Casimir bounds for Mn₈ as a fan of 6 triangles

All 8 sites are Mn³⁺ (s = 2). H = Σ J Sᵢ·Sⱼ over 13 bonds (model values, cm⁻¹):
J = 20 on 1–8, 2–8, 3–8, 4–8, 5–8, 6–8, 7–8
J = 4 on 1–2, 2–3, 3–4, 4–5, 5–6, 6–7
Bound E₀, the lowest of its 390,625 energies, by splitting H into solvable pieces.

Bounds are rounded outwards (lower ones down, upper ones up). Gaps come from the printed bounds.

If H is a sum of pieces, E₀ is at least the sum of their lowest eigenvalues. S(A) sums the spins on the sites A, so S(A)² = Σ s(s+1) + 2Σ Sᵢ·Sⱼ. Two such spins of sizes a and b, coupled to c (written a ⊗ b → c), have S(A)·S(B) = [c(c+1) − a(a+1) − b(b+1)]/2. Images are under (1 7)(2 6)(3 5).

Minimizing each bond, E₀ ≥ −6×4×2×(2 + 1) − 7×20×2×(2 + 1) = −984. That would need S₈·S(1…7) = −7×6 = −42, below its minimum −30.

A star is a site with some of its neighbours. A linear program shares the couplings among stars:
  20 S₈·S(1…7) ≥ −20×2×(14 + 1) = −600
  4 S₂·S(1,3) ≥ −4×2×(4 + 1) = −40; likewise S₆·S(5,7)
  4 S₄·S(3,5) ≥ −4×2×(4 + 1) = −40
So E₀ ≥ −600 − 2×40 − 40 = −720. No weights do better: ⟨Sᵢ·Sⱼ⟩ = −5 on 1–2, 1–8, 2–3, 3–4, 4–5, 5–6, 6–7, 7–8; −4 on 2–8, 3–8, 4–8, 5–8, 6–8 obeys all such inequalities at this energy. But it makes S(1,2,8)² = 18 + 2×(−2×5 − 4) = −10, below its minimum 0.

Adding triangles:
  12 S₈·S(1…7) ≥ −12×2×(14 + 1) = −360
  2 S(1,2,8)² ≥ 0; likewise S(6,7,8)²
  2 S(2,3,8)² ≥ 0; likewise S(5,6,8)²
  2 S(3,4,8)² ≥ 0; likewise S(4,5,8)²
  4 S₈·S(1,7) ≥ −4×2×(4 + 1) = −40
Pairs in several pieces get their full J: 12 + 2×4 = 20 on 1–8, 2–8, 3–8, 4–8 (and pairs equivalent by symmetry). Subtract the squares' s(s+1) terms, 36×6 = 216. So E₀ ≥ −360 − 40 − 216 = −616. Bicliques such as S(1,3)·S(2,8) gain nothing.

S(A)², S(B)² and S(A)·S(B) commute, so mixed pieces are solvable too, bonded or not:
  20 S₈·S(1…7) + 1.4 S(1…7)² is least at 2 ⊗ 14 → 12: 20×(−30) + 1.4×210 = −306
  −1.4 S(1,2)·S(4,5) + 0.5 S(1,2)² + 0.6 S(4,5)² is least at 4 ⊗ 4 → 8: −1.4×16 + 0.5×20 + 0.6×20 = −0.4 [2 images]
  −1.4 S(1,2)·S(5,6) + 0.1 S(1,2)² + 0.6 S(5,6)² is least at 4 ⊗ 4 → 8: −1.4×16 + 0.1×20 + 0.6×20 = −8.4 [2 images]
  −2.8 S₁·S₃ ≥ −2.8×2×2 = −11.2; likewise S₅·S₇
  −1.4 S₁·S₄ ≥ −1.4×2×2 = −5.6; likewise S₄·S₇
  −1.4 S₁·S₆ ≥ −1.4×2×2 = −5.6; likewise S₂·S₇
  −2.8 S₁·S₇ ≥ −2.8×2×2 = −11.2
  −1.4 S₂·S₄ ≥ −1.4×2×2 = −5.6; likewise S₄·S₆
  −2.8 S₃·S₅ ≥ −2.8×2×2 = −11.2
Pairs in several pieces get their full J: 2.8 + 1 + 0.2 = 4 on 1–2; 2.8 − 2.8 = 0 on 1–3, 1–7, 3–5; 2.8 − 2×1.4 = 0 on 1–4, 1–5, 1–6, 2–4, 2–5, 2–6; 2.8 + 1.2 = 4 on 2–3, 3–4 (and pairs equivalent by symmetry). Subtract the squares' s(s+1) terms, 17×6 = 102. So E₀ ≥ −306 − 2×0.4 − 2×8.4 − 2×11.2 − 2×5.6 − 2×5.6 − 11.2 − 2×5.6 − 11.2 − 102 = −504.

Any state's mean energy bounds E₀ from above. A collinear state with 8 down frustrates 1–2, 2–3, 3–4, 4–5, 5–6, 6–7 and gives −7×80 + 6×16 = −464. In a coupled state Sᵢ acts as gᵢS(A) (projection theorem), with g = 1 at first. Joining A to B adds the energy K times the product S(A)·S(B), where K = Σ J gᵢgⱼ over the bonds between them:
  Align S(1…7) to 14: g = 1/7, inner bonds 6×4×4 = 96.
  S(1…7) with S₈, 14 ⊗ 2 → 12: product (156 − 210 − 6)/2 = −30, K = 7×20×(1/7) = 20, energy −600.
So E₀ ≤ 96 − 600 = −504, with S = 12.

method | certified E₀ | relative gap to −504.00
13 bonds | ≥ −984.00 | 95.2%
+ 142 stars | ≥ −720.00 | 43%
+ 6 triangles | ≥ −616.00 | 22%
+ 5 bicliques | ≥ −616.00 | 22%
15 pieces as above | ≥ −504.00 | 0
SDP, ⟨O†O⟩ ≥ 0 for O linear in the spins (16 moments, <0.1 s) | ≥ −696.01 | 38%
SDP, O quadratic (230 moments, <0.1 s) | ≥ −504.001 | <0.001%
collinear | ≤ −464.00 | 7.9%
coupled | ≤ −504.00 | 0

The bounds meet: E₀ = −504 cm⁻¹ exactly, and the coupled state minimizes every piece of the last split at once.